A pseudospin-7/2 Bose gas with collision energies 0, 1, 3, 8: bounds for all particle numbers

N bosons share the 8 states of a pseudospin f = 7/2, such as the lowest Landau level of a sphere with 7 vortices. With n_F the number of pairs of total spin F = 1, 3, 5, 7,
H = n₃ + 3 n₅ + 8 n₇.
Bound the ground-state energy E_N for every N, and the energy per pair e = lim 2E_N/N².

Bounds are rounded outwards (lower ones down, upper ones up). Gaps and percentages come from the printed numbers.

The energy per pair is linear in the fractions x_F of pairs with each F, and any condensate bounds it from above. In one Zeeman state the x_F are squared Clebsch–Gordan coefficients, and the energies are about 8 for |7/2⟩, 5.692 for |5/2⟩, 4.597 for |3/2⟩ and 4.105 for |1/2⟩. The lowest has x = (4/21, 2/11, 20/91, 175/429). Among all superpositions of two Zeeman states, the following have the two lowest interior minima. The state √p |5/2⟩ + √(1 − p) |−5/2⟩ has (74/13) p² + (74/13) (1 − p)² + (3746/1001) p(1 − p), which is 7571/2002 ≤ 3.7818 at p = 1/2. The state √p |5/2⟩ + √(1 − p) |−3/2⟩ has at most (74/13) p² + (1972/429) (1 − p)² + 5.14353 p(1 − p), which is at most 3.7999 at p = 0.394. A search over all 8 amplitudes finds nothing below the best of these, so e ≤ 3.7818, with x ≈ (0.1488, 0.0947, 0.4730, 0.2835).

For k = 1, …, 7, the rank-k multipole's square, N + 2 Σ R_k(F) n_F with the 6j symbol R_k(F) = 8{7/2 7/2 F; 7/2 7/2 k}, isn't negative. So G_k = Σ R_k(F) x_F ≥ −1/(N − 1), which tends to 0. Minimizing over the x_F under such conditions bounds e from below. Start from e ≥ 0 at x₁ = 1, and each time impose the violated one that gains most. Bounds come from the unrounded minima.
1. G₁ = (−59 x₁ − 39 x₃ − 3 x₅ + 49 x₇)/63 is −59/63 there. Imposing G₁ ≥ 0 gives e ≥ 3.2884, at x₅ = 49/52 and x₇ = 3/52. In its place, G₃ (which was −0.62) would give 0.6059, G₆ (which was −0.33) would give 0.3928 and G₅ (which was −0.048) would give 0.3482.
2. G₂ = (85 x₁ + 5 x₃ − 55 x₅ + 49 x₇)/105 is −7/15 there. Imposing G₂ ≥ 0 gives e ≥ 3.7521, at x₁ = 7/36, x₅ = 7/13 and x₇ = 125/468.
3. G₃ = (−143 x₁ + 93 x₃ − 3 x₅ + 49 x₇)/231 is −7/99 there. Imposing G₃ ≥ 0 gives e ≥ 3.7718, at x₁ ≈ 0.146, x₃ ≈ 0.093, x₅ ≈ 0.482 and x₇ ≈ 0.279.
All 7 now hold. As Σ x_F = 1,
x₃ + 3 x₅ + 8 x₇ = 4315/1144 + (417/88) G₁ + (1185/1144) G₂ + (29/104) G₃,
so for every N, (4315/1144) N(N − 1) − (6925/1144) N ≤ 2E_N ≤ (7571/2002) N(N − 1).

Unrounded, the best condensate has G₁ = 0, G₂ ≈ 0.0095, G₃ = 0, G₄ ≈ 0.24, G₅ ≈ 0.17, G₆ ≈ 0.058, G₇ ≈ 0.14. With its energy rounded up to 3.7818, the excess of 0.01 over 3.7718 comes from the certificate's terms (multiplier times value in the unrounded state), led by (1185/1144)·0.00952 for G₂ (99%). The other 1% is rounding.

Any q of the bosons have at least the q-particle ground energy, so that energy per pair also bounds e. It can be taken for the plain H, or after subtracting the best multiples of the G_k.
q | levels | e ≥, plain | e ≥, with G_k | gap | time
2 | 4 | 0.0000 | 3.7718 | 1.5% | <1 ms
3 | 10 | 1.5555 | 3.7718 | 1.5% | 60 ms
4 | 24 | 2.1245 | 3.7718 | 1.5% | 70 ms
6 | 94 | 2.7859 | 3.7718 | 1.5% | 0.2 s
8 | 289 | 3.0370 | 3.7718 | 1.5% | 0.2 s
Gaps are shares of 40/9 − 3.7818, the gain over the mean pair energy. So 3.7718 ≤ e ≤ 3.7818. With the energy capped at that upper bound, the linear program proves that the optimal condensate has 0.121 ≤ x₁ ≤ 0.149 and a spin per boson, √(15.75 G₁), of at most 0.19.

At finite N, the bounds on E_N are:
N | ≥ (same certificate) | ≥ (linear program at this N) | ≤ (diagonalization) | ≤ (condensate)
6 | 38.4 | 38.7 | 41.8 | 56.8
8 | 81.3 | 81.6 | 85.1 | 105.9
9 | 108.5 | 108.7 | 113.2 | 136.2
12 | 212.6 | 212.6 | 216.4 | 249.6
16 | 404.1 | 404.1 | 410.9 | 453.9